Glauber dynamics of a lattice gas on the rectangular lattice

Every site of the rectangular lattice (each site has 2 horizontal bonds and 2 vertical bonds) has a particle (●) or none (○). A configuration's weight has a factor 3/2 per horizontal bond with both ends occupied, 0 per vertical bond with both ends occupied and 1/5 per particle. At rate 1 each site is redrawn given the rest. Bound the generator's least nonzero decay rate Δ, for all large periodic systems whose sides are multiples of 6 cells.

All bounds and ranges are rounded outwards (lower limits down, upper ones up). The percentage width comes from the printed bounds.

Dobrushin's bound. A one-site difference between two coupled copies heals at rate 1. It spreads to a neighbour no faster than its influence, the total variation by which it changes that neighbour's law. So Δ ≥ 1 − Σ influence. Throughout, outside neighbours are treated as independent, even if shared or adjacent, which only adds cases. A site's law, as one neighbour (the partner) changes, with one row for each value of its odds:
other neighbours | odds ●:○ without the partner | P(●) if the partner is ●, ○ | influence
horizontal bond:
horizontal ●, vertical ●● | 0:1 | 0, 0 | 0
horizontal ●, vertical ○○ | 3:10 | 9/29, 3/13 | 30/377
horizontal ○, vertical ○○ | 1:5 | 3/13, 1/6 | 5/78
vertical bond:
horizontal ●●, vertical ● | 0:1 | 0, 0 | 0
horizontal ●●, vertical ○ | 9:20 | 0, 9/29 | 9/29
horizontal ●○, vertical ○ | 3:10 | 0, 3/13 | 3/13
horizontal ○○, vertical ○ | 1:5 | 0, 1/6 | 1/6
Here 1 − (2·30/377 + 2·9/29) gives Δ ≥ 83/377.

Pairs. Minus the generator is a sum H of projectors hₓ = 1 − (conditional average over site x), which commute unless adjacent, so H² ≥ H + Σ{h,h′} over bonds. Also {h,h′} ≥ −c(h + h′), with c the two sites' maximal correlation given the rest. The largest distinct values:
bond | their odds without each other | joint weights | c²
horizontal | 3:10, 3:10 | [[27,60], [60,200]] | 1800²/(87·260·87·260) = 900/142129
vertical | 9:20, 9:20 | [[0,9], [9,20]] | 81²/(9·29·9·29) = 81/841
So the largest c on each bond equals the largest influence, and this gains nothing on Dobrushin.

The coefficient of h may depend on the other sites, which h leaves alone. An exact check shows {h,h′} + ah + a′h′ ≥ 0 with these a, listed by the site's odds without its partner, for partner ●, ○ (a dash where h vanishes):
vertical bond: 9:20 → –, 0.32; 3:10 → –, 0.24; 1:5 → –, 0.17
horizontal bond: 3:10 → −0.03, 0.15; 1:5 → −0.06, 0.11
Over its bonds, a site's a add up to 2·0.32 − 2·0.03 = 0.58 amid horizontal ●●, vertical ○○; 2·0.24 + 0.15 − 0.06 = 0.57 amid horizontal ●○, vertical ○○; 2·0.17 + 2·0.11 = 0.56 amid horizontal ○○, vertical ○○. The largest possible sum is 0.58, so Δ ≥ 0.42.

Clusters. A semidefinite program shares the products in H² among the bonds and the connected sets of k sites, so that each set's Σb{h,h′} + Σah is ≥ 0 for every boundary. Then Δ ≥ 1 − Σa, summed over the sets that contain a site.
k | shapes | boundary cases | Δ ≥ (each a constant) | Δ ≥ (each a depends on the neighbours) | unknowns in the latter | seconds
2 | 2 | 14 | 0.220 | 0.455 | 7 | 0.04
3 | 3 | 90 | 0.330 | 0.515 | 38 | 0.2
4 | 9 | 545 | 0.405 | 0.552 | 129 | 2
Without the positive products of non-neighbours, k = 4 gives 0.506.

Upper bound. Δ ≤ ⟨H²⟩/⟨H⟩ for any test function. Take Σεₓuₓ, with u = 1, 0 on ●, ○ and ε changing sign across vertical bonds only. With dₓ = hₓuₓ, the ratio is 1 + 2Σ_bonds Re(ε*ε′)⟨dd′⟩/Σ_sites |ε|²⟨d²⟩. Each average lies between its extremes over all boundary conditions of a surrounding patch:
patch | ⟨d²⟩ | ⟨dd′⟩ horizontal | ⟨dd′⟩ vertical | Δ ≤
8 sites (0.03 s) | 0.092 to 0.158 | −0.0106 to −0.0036 | 0.0103 to 0.0246 | 0.825
10 sites (0.04 s) | 0.102 to 0.156 | −0.0106 to −0.0042 | 0.0128 to 0.0246 | 0.783
14 sites (0.08 s) | 0.102 to 0.125 | −0.00839 to −0.00493 | 0.0156 to 0.0241 | 0.672
20 sites (2 s) | 0.104 to 0.117 | −0.00628 to −0.00496 | 0.0158 to 0.0187 | 0.646
Per cell, the last is 1 + (−2·0.00496 − 2·0.0158)/(0.117). So 0.552 ≤ Δ ≤ 0.646, a width of 15% of the upper bound.